Do 3pσ and 3dπ cross in LiHe⁴⁺?

An electron in ℝ³ has H = −½Δ − 3/r_A − 2/r_B in atomic units, with A and B fixed R apart. In ξ = (r_A+r_B)/R and η = (r_B−r_A)/R, the level 3pσ has axial angular momentum m = 0, one node in ξ and one node in η, and 3dπ has m = 1, no node in ξ and one node in η (the names are those of the united atom). Are their energies E(R) ever equal?

Bounds are rounded outwards (lower ones down, upper ones up). The column "apart by at least" and the percentage come from the printed bounds.

3pσ starts from charge 5's 3p as −25/18 − (20/27)R². 2sσ and 3pσ never cross, so at large R they end at −9/8 (n = 2 on A) and −1/2 (n = 2 on B) (in a tie B's state is lower, as it feels the larger neighbour), 3pσ with parabolic numbers n₁ = 1, n₂ = 0. There it is about −1/2 − 3/R + 9/(2R²).
3dπ starts from charge 5's 3d as −25/18 − (10/189)R². 2pπ and 3dπ never cross, so at large R they end at −9/8 (n = 2 on A) and −1/2 (n = 2 on B) (in a tie B's state is lower, as it feels the larger neighbour), 3dπ with parabolic numbers n₁ = 0, n₂ = 0. There it is about −1/2 − 3/R.
These series put 3pσ lower at small R and 3dπ lower at large R.

With E = −2p²/R², 2r_Ar_B(H−E) is the sum of X = −∂(ξ²−1)∂ + m²/(ξ²−1) + p²(ξ²−1) − 5Rξ on ξ > 1 and Y = −∂(1−η²)∂ + m²/(1−η²) + p²(1−η²) − Rη on |η| < 1. 3pσ pairs X's second eigenvalue α with Y's second β, and 3dπ the lowest with the second. As α + β grows with p and vanishes at the level, a level is above a trial energy exactly when its α + β > 0 there. On Laguerre and Legendre series, X and Y are diagonal plus a sum of squares. Dropping the squares beyond a cut gives exact floors under α and β, and zeroing the coefficients beyond it gives ceilings.
At R = 1.5 and p = 1.28, 3pσ has α ≤ −3.1 and β ≤ 3.0, so α + β ≤ −0.1; 3dπ has α ≥ −6.85 and β ≥ 6.97, so α + β ≥ 0.12. So 3pσ < −2(1.28/1.5)² < 3dπ.
At R = 2 and p = 1.68, 3pσ has α ≥ −3.6 and β ≥ 3.7, so α + β ≥ 0.1; 3dπ has α ≤ −7.76 and β ≤ 7.70, so α + β ≤ −0.06. So 3dπ < −2(1.68/2)² < 3pσ.
Hence they cross between 1.5 and 2. At 2, cuts at N Laguerre and L Legendre terms give:
N | L | 3dπ | 3pσ | apart by at least | time
3 | 3 | [−1.69, −1.41] | [−1.48, −1.38] | overlap | 7 ms
3 | 5 | [−1.4222, −1.4215] | [−1.3880, −1.3872] | 0.0335 | 5 ms
3 | 7 | [−1.4216, −1.4215] | [−1.3873, −1.3872] | 0.0342 | 6 ms

Bisecting [1.5, 2], with cuts that enclose each level to 1/30 of their difference before rounding:
R | 3pσ | 3dπ | lower | N, L (each the larger of the two levels')
1.8 | [−1.4273, −1.4272] | [−1.4298, −1.4297] | 3dπ | 3, 6
1.6 | [−1.468, −1.467] | [−1.435, −1.434] | 3pσ | 3, 5
1.7 | [−1.448, −1.447] | [−1.433, −1.432] | 3pσ | 3, 5
1.75 | [−1.4374, −1.4373] | [−1.4313, −1.4312] | 3pσ | 3, 6
1.78 | [−1.43130, −1.43127] | [−1.43039, −1.43036] | 3pσ | 3, 6
1.79 | [−1.42929, −1.42926] | [−1.43008, −1.43005] | 3dπ | 3, 6
1.785 | [−1.430274, −1.430273] | [−1.430218, −1.430216] | 3pσ | 4, 7
A crossing lies in [1.785, 1.79], a range of 0.28%. The product RE falls as R grows, by the virial theorem, so the energy there is between 1.79×(−1.4293)/1.785 ≥ −1.4334 and 1.785×(−1.4302)/1.79 ≤ −1.4262, using long cuts for 3pσ's floor at 1.79 and its ceiling at 1.785.

There, uncertified, 3pσ has kinetic energy 1.07, ⟨ξ⟩ = 1.96 and ⟨η⟩ = −0.38 in its eigenfunctions of X and Y, and 3dπ has 1.38, 1.99 and −0.08, so the slopes differ by 0.31/1.79 ≈ 0.17.

Since RE falls, on a stretch [x, y] the difference 3pσ − 3dπ is at least (y × 3pσ's floor at y − x × 3dπ's ceiling at x)/y:
on [3.38, 4], (3.38×1.29 − 4×1.08)/4 ≥ 0.0100;
on [2.96, 3.38], (2.96×1.34 − 3.38×1.16)/3.38 ≥ 0.0134;
on [2.67, 2.96], (2.67×1.37 − 2.96×1.22)/2.96 ≥ 0.0157;
on [2.47, 2.67], (2.47×1.38 − 2.67×1.27)/2.67 ≥ 0.00662;
on [2.32, 2.47], (2.32×1.401 − 2.47×1.298)/2.47 ≥ 0.0179;
on [2.21, 2.32], (2.21×1.409 − 2.32×1.326)/2.32 ≥ 0.0161;
on [2.122, 2.21], (2.122×1.414 − 2.21×1.347)/2.21 ≥ 0.0106;
on [2, 2.001], (2×1.421 − 2.001×1.388)/2.001 ≥ 0.0322.
With 2 more such stretches, not shown, that excludes a crossing from 2 to 4.